Casimir bounds for a Heisenberg magnet on an open chain of four sites

Site i has spin sᵢ and spin vector Sᵢ (ħ = 1). Enclose the lowest eigenvalue E₀ of
  (a) H = 2S₁·S₂ + S₂·S₃ + 2S₃·S₄, with spin 3/2 on sites 1 and 4; 1/2 on sites 2 and 3
  (b) H = 3S₁·S₂ + 5S₂·S₃ + 3S₃·S₄, with all spins 1/2
  (c) H = 2S₁·S₂ + S₂·S₃ + S₃·S₄, with all spins 1/2

Bounds are rounded outwards (lower ones down, upper ones up). Percentages come from the rounded numbers as printed.

(a) Giving each term its own lowest eigenvalue, E₀ ≥ −23/4. Larger blocks can do better, and the addition of angular momenta solves some of them.

If the spins of two groups of sites add up to p ≥ q, the scalar product of their spin vectors is at least −q(p + 1). Allowing stars (a site with some of its neighbours), write H as the sum of the left sides in
  S₁·S₂ ≥ −(1/2)·(5/2) = −5/4
  2S₃·S₄ ≥ −2·(1/2)·(5/2) = −5/2
  S₂·(S₁ + S₃) ≥ −(1/2)·3 = −3/2
The shared terms add up: 1 + 1 = 2 for S₁·S₂. So E₀ ≥ −21/4 = −5.25.

For an upper bound, take the state with
  S₁ and S₂ coupled to spin 1 down, with scalar product −5/4 and ⟨S₁ᶻ⟩ = −5/4, ⟨S₂ᶻ⟩ = 1/4
  S₄ and S₃ coupled to spin 1 up, with scalar product −5/4 and ⟨S₃ᶻ⟩ = −1/4, ⟨S₄ᶻ⟩ = 5/4
The moments follow from a rule: if spins p and q are coupled to total spin S with Sᶻ = S, the first has the mean z component [S(S+1) + p(p+1) − q(q+1)]/(2S + 2). A bond between separate factors of the state gives ⟨Sᵢᶻ⟩⟨Sⱼᶻ⟩. This gives ⟨H⟩ = 2·(−5/4) + (1/4)·(−1/4) + 2·(−5/4) = −81/16 = −5.0625.

Hence −5.25 ≤ E₀ ≤ −5.0625, a gap of 3.7% of the trial energy's depth below the spectrum's mean (at 0). Numerically (uncertified) E₀ ≈ −5.1551, so the lower bound has 51% of the slack.

(b) Term by term, E₀ ≥ −33/4.

Allowing stars, write H as the sum of the left sides in
  S₃·S₄ ≥ −(1/2)·(3/2) = −3/4
  3S₂·(S₁ + S₃) ≥ −3·(1/2)·2 = −3
  2S₃·(S₂ + S₄) ≥ −2·(1/2)·2 = −2
Here 1 + 2 = 3 for S₃·S₄; 3 + 2 = 5 for S₂·S₃. So E₀ ≥ −23/4 = −5.75.

For an upper bound, take 4a − 3b, where a = (1,2)(3,4), b = (1,4)(2,3) are products of singlets (↑↓ − ↓↑)/√2. Between two of them, Sᵢ·Sⱼ is −3/4 or 3/4 times the overlap if their bonds link i to j in an odd or even number of steps, and otherwise 0. So
  ⟨a|H|a⟩ = (3/4)(−3 − 3) = −9/2
  ⟨a|b⟩ = −1/2, ⟨a|H|b⟩ = (−3/8)(−3 − 5 − 3) = 33/8
  ⟨b|H|b⟩ = (3/4)(−5) = −15/4
and ⟨H⟩ = [16·(−9/2) − 24·(33/8) + 9·(−15/4)]/[16 − 24·(−1/2) + 9] = −819/148 ≤ −5.5337.

Hence −5.75 ≤ E₀ ≤ −5.5337, a gap of 3.9% of the trial energy's depth below the spectrum's mean (at 0). Numerically E₀ ≈ −5.5339, so the lower bound has over 99% of the slack.

(c) Term by term, E₀ ≥ −3.

Allowing stars, write H as the sum of the left sides in
  S₁·S₂ ≥ −3/4
  S₃·S₄ ≥ −3/4
  S₂·(S₁ + S₃) ≥ −(1/2)·2 = −1
Here 1 + 1 = 2 for S₁·S₂. So E₀ ≥ −5/2 = −2.5.

For an upper bound, take 4a − b, where a = (1,2)(3,4), b = (1,4)(2,3). So
  ⟨a|H|a⟩ = (3/4)(−2 − 1) = −9/4
  ⟨a|b⟩ = −1/2, ⟨a|H|b⟩ = (−3/8)(−2 − 1 − 1) = 3/2
  ⟨b|H|b⟩ = (3/4)(−1) = −3/4
and ⟨H⟩ = [16·(−9/4) − 8·(3/2) − 3/4]/[16 − 8·(−1/2) + 1] = −65/28 ≤ −2.3214.

Hence −2.5 ≤ E₀ ≤ −2.3214, a gap of 7.7% of the trial energy's depth below the spectrum's mean (at 0). Numerically E₀ ≈ −2.3229, so the lower bound has over 99% of the slack.